Effective mass along ∇x from the ground state's density, in a base-centred orthorhombic lattice with space group Ccce

In the infinite continuum, H = −∇² + (∇²√ρ)/√ρ has ground state √ρ, where

ρ = 1 + 0.5 C₁ − 0.9 C₂
C₁ = cos x sin y sin z
C₂ = sin x cos y sin 2z

The coordinates are the phases of the reciprocal basis vectors, in which ∇² = ∂x² + 0.75∂y² + 1.25∂z². For small k along ∇x the lowest band is φ|k|². Bound φ = m/m*, which is also a mean-field condensate's superfluid fraction at this density.

Bounds are rounded outwards (lower ones down, upper ones up). Percentages come from the printed numbers.

For periodic u, the state √ρ exp(iκ(x + u)) has energy κ²J, where J = ⟨ρ|∇(x + u)|²⟩ is a mean over the cell. The best u is exact to order κ², so φ = min J. Subdividing the cell proves 0.09 ≤ ρ ≤ 1.91, so φ ≥ 0.09. By Cauchy–Schwarz, any conserved current also gives a lower bound. A uniform one gives φ ≥ 1/⟨1/ρ⟩ ≥ 0.81, and straight streamlines (Leggett) the mean of each line's harmonic mean, φ ≥ 0.84. At fixed x, ρ averages to 1, so no u(x) improves on φ ≤ 1.

Any u has a residual r = ∇·ρ∇(x + u), and correcting it would lower J by exactly ⟨r (−∇·ρ∇)⁻¹ r⟩. Replacing ρ there by its extremes puts the minimum between J − R/0.09 and J − R/1.91, where R = ⟨r (−∇²)⁻¹ r⟩. These twelve waves are needed, with −∇²f = tf:

wave | t | mean square
f₁ = sin x sin y sin z | 3 | 1/8
f₂ = cos x cos y sin 2z | 6.75 | 1/8
f₃ = sin 2x | 4 | 1/2
f₄ = sin 2y cos z | 4.25 | 1/4
f₅ = sin 2x cos 2y | 7 | 1/4
f₆ = cos 2x sin 2y cos z | 8.25 | 1/8
f₇ = sin 2x cos 2z | 9 | 1/4
f₈ = sin 2x cos 2y cos 2z | 12 | 1/8
f₉ = sin 2y cos 3z | 14.25 | 1/4
f₁₀ = cos 2x sin 2y cos 3z | 18.25 | 1/8
f₁₁ = sin 2x cos 4z | 24 | 1/4
f₁₂ = sin 2x cos 2y cos 4z | 27 | 1/8

∇x·∇C₁ = −f₁ and ∇x·∇C₂ = f₂. So u = 0 has r = −0.5 f₁ − 0.9 f₂ and R = 0.5²×(1/8)/3 + 0.9²×(1/8)/6.75 ≈ 0.02542, giving 0.717 ≤ φ ≤ 0.987, which gains nothing from below. Next vary u in f₁ and f₂.

−∇·(C₁∇f₁) = (1/4) f₃ − (7/16) f₅ − (9/16) f₇ + (3/4) f₈
−∇·(C₂∇f₁) = (1/32) f₄ − (9/32) f₆ − (21/32) f₉ + (29/32) f₁₀
−∇·(C₁∇f₂) = (1/2) f₄ + (3/4) f₆ − (9/8) f₉ − (11/8) f₁₀
−∇·(C₂∇f₂) = (1/4) f₃ + (7/16) f₅ − (3/2) f₁₁ − (27/16) f₁₂

With coefficients c₁ and c₂, J = 1 + 0.125 c₁ + 0.225 c₂ + 0.375 c₁² + 0.84375 c₂². Near its minimum, u = −0.17 f₁ − 0.13 f₂ has J ≈ 0.9746 and
r = 0.01 f₁ − 0.0225 f₂ − 0.008 f₃ + 0.02771875 f₄ − 0.088375 f₅ + 0.09178125 f₆ − 0.0478125 f₇ + 0.06375 f₈ + 0.02728125 f₉ − 0.22803125 f₁₀ + 0.1755 f₁₁ + 0.1974375 f₁₂.
Then R ≈ 0.00145 (its largest parts being 25% from f₁₀, 22% from f₁₁ and 19% from f₅), so 0.958 ≤ φ ≤ 0.974. The best u has the symmetry of ∇x·∇ρ, and all such waves up to a cutoff give:

symmetrized waves in u | J ≤ | φ ≥ | φ ≤ | width/(1 − φ) | time
4 with t ≤ 6.75 | 0.975 | 0.958 | 0.974 | 59% | 0.8 ms
9 with t ≤ 11 | 0.975 | 0.962 | 0.974 | 44% | 0.7 ms
20 with t ≤ 18.25 | 0.9736 | 0.9666 | 0.9733 | 25% | 5 ms
44 with t ≤ 30.25 | 0.9730 | 0.9718 | 0.9729 | 4.0% | 1 ms
97 with t ≤ 50.75 | 0.97284 | 0.97231 | 0.97282 | 1.9% | 2 ms
218 with t ≤ 87 | 0.972777 | 0.972710 | 0.972774 | 0.24% | 8 ms
483 with t ≤ 147 | 0.972769 | 0.972757 | 0.972768 | 0.040% | 24 ms

So 1.027994 ≤ m*/m ≤ 1.028006. The table's percentages take 1 − φ as 0.027232. Second order in ρ − 1 gives 1 − 0.02542, which is provably too high, by about 6.7% of 1 − φ. Along ∇y, φ lies in [0.9796, 0.9797], so that direction is lighter. Along ∇z, φ lies in [0.9000, 0.9004], so that direction is heavier.

Changing the modulation gives:

ρ | second order | certified φ
1 + 0.25 C₁ − 0.45 C₂ | 0.9936 | [0.9935, 0.9936]
1 − 0.9 C₂ | 0.9850 | [0.9840, 0.9841]
1 + 0.5 C₁ | 0.9896 | [0.9893, 0.9894]